Casimir bounds for Mn₆ as a face-sharing double cubane

Sites 1, 2 are Mn⁴⁺ (s = 3/2); sites 3, 4, 5, 6 are Mn³⁺ (s = 2). H = Σ J Sᵢ·Sⱼ over 11 bonds (model values, cm⁻¹):
J = 40 on 1–3, 1–4, 1–5, 1–6, 2–3, 2–4, 2–5, 2–6
J = −10 on 1–2
J = 6 on 3–4, 5–6
Bound E₀, the lowest of its 10,000 energies, by splitting H into solvable pieces.

Bounds are rounded outwards (lower ones down, upper ones up). Gaps come from the printed bounds.

If H is a sum of pieces, E₀ is at least the sum of their lowest eigenvalues. S(A) sums the spins on the sites A, so S(A)² = Σ s(s+1) + 2Σ Sᵢ·Sⱼ. Two such spins of sizes a and b, coupled to c (written a ⊗ b → c), have S(A)·S(B) = [c(c+1) − a(a+1) − b(b+1)]/2. Images are under the 16 symmetries generated by (5 6), (3 4), (3 5)(4 6) and (1 2).

Minimizing each bond, E₀ ≥ −10×(3/2)×(3/2) − 8×40×(3/2)×(2 + 1) − 2×6×2×(2 + 1) = −1534.5. That would need S₁·S(3,4,5,6) = −4×4.5 = −18, below its minimum −13.5.

A star is a site with some of its neighbours. A linear program shares the couplings among stars:
  37 S₁·S(3,4,5,6) ≥ −37×(3/2)×(8 + 1) = −499.5; likewise S₂·S(3,4,5,6)
  3 S₃·S(1,2,4) ≥ −3×2×(5 + 1) = −36; likewise S₄·S(1,2,3), S₅·S(1,2,6) and S₆·S(1,2,5)
  −10 S₁·S₂ ≥ −10×(3/2)×(3/2) = −22.5
Pairs in several pieces get their full J: 37 + 3 = 40 on 1–3; 2×3 = 6 on 3–4 (and pairs equivalent by symmetry). So E₀ ≥ −2×499.5 − 4×36 − 22.5 = −1165.5. No weights do better: ⟨Sᵢ·Sⱼ⟩ = 2.25 on 1–2; −3.375 on 1–3, 1–4, 1–5, 1–6, 2–3, 2–4, 2–5, 2–6; −5.25 on 3–4, 5–6 obeys all such inequalities at this energy. But it makes S(1,2,3,4)² = 19.5 + 2×(2.25 − 4×3.375 − 5.25) = −13.5, below its minimum 0.

Adding triangles and tetrahedra:
  34 S₁·S(3,4,5,6) ≥ −34×(3/2)×(8 + 1) = −459; likewise S₂·S(3,4,5,6)
  3 S(1,2,3,4)² ≥ 0; likewise S(1,2,5,6)²
  −22 S₁·S₂ ≥ −22×(3/2)×(3/2) = −49.5
Pairs in several pieces get their full J: 2×6 − 22 = −10 on 1–2; 34 + 6 = 40 on 1–3 (and pairs equivalent by symmetry). Subtract the squares' s(s+1) terms, 12×3.75 + 12×6 = 117. So E₀ ≥ −2×459 − 49.5 − 117 = −1084.5. Bicliques such as S(1,2)·S(3,4,5,6) gain nothing.

S(A)², S(B)² and S(A)·S(B) commute, so mixed pieces are solvable too, bonded or not:
  40 S(1,2)·S(3,4,5,6) − 5 S(1,2)² + 3 S(3,4,5,6)² is least at 3 ⊗ 8 → 5: 40×(−27) − 5×12 + 3×72 = −924
  −6 S₃·S₅ ≥ −6×2×2 = −24; likewise S₃·S₆, S₄·S₅ and S₄·S₆
Pairs in several pieces get their full J: 6 − 6 = 0 on 3–5 (and pairs equivalent by symmetry). Subtract the squares' s(s+1) terms, −10×3.75 + 12×6 = 34.5. So E₀ ≥ −924 − 4×24 − 34.5 = −1054.5.

Any state's mean energy bounds E₀ from above. A collinear state with 3, 4, 5, 6 down frustrates 3–4, 5–6 and gives −8×120 − 22.5 + 2×24 = −934.5. In a coupled state Sᵢ acts as gᵢS(A) (projection theorem), with g = 1 at first. Joining A to B adds the energy K times the product S(A)·S(B), where K = Σ J gᵢgⱼ over the bonds between them:
  Align S(1,2) to 3: g = 1/2, inner bonds −10×2.25 = −22.5.
  Align S(3,4,5,6) to 8: g = 1/4, inner bonds 2×6×4 = 48.
  S(1,2) with S(3,4,5,6), 3 ⊗ 8 → 5: product (30 − 12 − 72)/2 = −27, K = 8×40×(1/4)×(1/2) = 40, energy −1080.
So E₀ ≤ −22.5 + 48 − 1080 = −1054.5, with S = 5.

method | certified E₀ | relative gap to −1054.5
11 bonds | ≥ −1534.5 | 46%
+ 68 stars | ≥ −1165.5 | 11%
+ 10 triangles and tetrahedra | ≥ −1084.5 | 2.8%
+ 15 bicliques | ≥ −1084.5 | 2.8%
5 pieces as above | ≥ −1054.5 | 0
SDP, ⟨O†O⟩ ≥ 0 for O linear in the spins (4 moments, <0.1 s) | ≥ −1483.4 | 41%
SDP, O quadratic (24 moments, <0.1 s) | ≥ −1054.501 | <0.001%
collinear | ≤ −934.5 | 11%
coupled | ≤ −1054.5 | 0

The bounds meet: E₀ = −1054.5 cm⁻¹ exactly, and the coupled state minimizes every piece of the last split at once.